Heat-bath dynamics of the ferromagnetic Ising chain in a field

Each site of an infinite chain has a spin + or −. A configuration's weight has a factor 9 for each pair of equal neighbours and 3 for each + spin. At rate 1 each site is redrawn given all the others. Bound the generator's gap Δ in equilibrium.

All bounds are rounded outwards (lower ones down, upper ones up). The percentage width comes from the printed bounds, as does the percentage after “at least”, which is rounded down.

Minus the generator is H = Σhᵢ, with projectors hᵢ = 1 − (conditional average over site i). In each context, with a dot for that site, the odds of +:− are
243:1 in +·+
3:1 in +·− −·+
1:27 in −·−

Path coupling gives Δ ≥ κ if a one-site difference between two copies always heals faster, by κ, than it spreads. It spreads to a neighbour at the difference of that neighbour's two flip rates. The worst contexts, one for each net rate:
context | healing rate | spreading rates at offsets −1,1 | net
++·++ | 1 | 15/61, 15/61 | 31/61
++·+− | 1 | 15/61, 5/7 | 17/427
−+·+− | 1 | 5/7, 5/7 | −3/7
So it fails.

H² is H plus anticommutators, and only nearby ones can be negative. They obey {hᵢ,hⱼ} ≥ −c(hᵢ + hⱼ), with c the largest canonical correlation below 1 between the two sites, given the rest. The leading cases, one for each nonzero value:
context | joint weights | c²
+··+ | [[729,3], [3,1]] | 720²/(732·4·732·4) = 0.0605
+··− | [[243,81], [1,27]] | 6480²/(324·28·244·108) = 75/427
−··− | [[3,1], [1,27]] | 80²/(4·28·4·28) = 25/49
So c ≤ 5/7: H² ≥ (1 − 2c)H has coefficient −3/7 and fails.

The transfer matrix on +, − is [[27,1], [3,9]]. From x² − 36x + 240 = 0 its top eigenvalue is 18 + 2√21, with left vector (1, 0.05505) and right (1, 0.1652). Unrounded, these give P(++) = 0.9850, P(+−) = 0.0060, P(−+) = 0.0060, P(−−) = 0.0030.

Upper bounds. A test function Σₓe^(ikx)uₓ gives Δ ≤ f/S, its Dirichlet form over its variance, per site. Below, [w] is 1 where the string w occurs and 0 elsewhere. For u = spin at k = 0, f sums probability × rate × |change|² over one direction of each move that contributes: +(−→+)+ 0.004029 × 243/244 × 4; +(−→+)− 0.001996 × 3/4 × 4; −(−→+)+ 0.001996 × 3/4 × 4; −(−→+)− 0.0009889 × 1/28 × 4. S is the Fourier sum of the covariances at all distances, and both come from unrounded values. The best few distinct bounds from each length of string, with k the best multiple of π/2 or π/3 for each u:
u | mean | covariance at distance 0, 1, … | k | S | f | Δ ≤
spin | 0.982 | 0.0357, 0.0116, 0.00378 | 0 | 0.07014 | 0.02817 | 0.402
[++] | 0.985 | 0.0148, 0.00882, 0.00287 | 0 | 0.040952 | 0.019043 | 0.466
[−−] | 0.00298 | 0.00298, 0.000980, 0.000319 | 0 | 0.005881 | 0.003135 | 0.534
[+++] | 0.979 | 0.0206, 0.0146, 0.00871 | 0 | 0.07566 | 0.03884 | 0.514
[−−−] | 0.000989 | 0.000988, 0.000327, 0.000108 | 0 | 0.001960 | 0.001105 | 0.564
[++++] | 0.973 | 0.0262, 0.0203, 0.0145, 0.00861 | 0 | 0.12133 | 0.066231 | 0.546
Optimizing u on 2, 3, 4, 7, 9 sites (2, 4, 8, 64, 256 parameters, 0.5 s) gives Δ ≤ 0.393, 0.372, 0.361, 0.348, 0.346 at k = 0.

Lower bounds. Let εₘ be the least nonzero level of m consecutive terms with the worst fixed boundary. Terms more than 1 apart commute, so their products are ≥ 0, and ‖h‖ ≤ 1. Squaring the block and adding its translates, as Knabe did, then gives Δ ≥ (mεₘ − 1)/(m − 1), which no length below makes positive. Gosset and Mozgunov's weights j(m + 1 − j) on the terms give (75/77)(ε₈ − 1/15) at m = 8. A semidefinite program also finds a γ for which H² − γH splits into positive m-term pieces and positive distant products, so Δ ≥ γ.
m | largest matrix | εₘ ≥ | that boundary | Gosset–Mozgunov | unknowns in the program | γ | seconds
2 | 4 | 2/7 | −…− | none | 4 | fails (≈ −0.13) | 0.01
3 | 8 | 0.1321 | −…− | none | 24 | 0.00934 | 0.02
4 | 16 | 0.0909 | −…− | none | 112 | 0.0806 | 0.04
5 | 32 | 0.0838 | −…− | none | 480 | 0.130 | 0.1
6 | 64 | 0.0893 | −…− | none | 1984 | 0.171 | 2
7 | 128 | 0.1002 | −…− | 0.0168 | 8064 | 0.208 | 90
8 | 256 | 0.1136 | −…− | 8/175 | – | not run | 0.1

So 0.208 ≤ Δ ≤ 0.346, a width of 40% of the upper bound. The level ε₈ ≤ 0.1137, with 4, 11, 16, 19, 19, 16, 11, 4% of its energy on successive terms, lies at least 45% below Δ: the ends put it inside the bulk gap.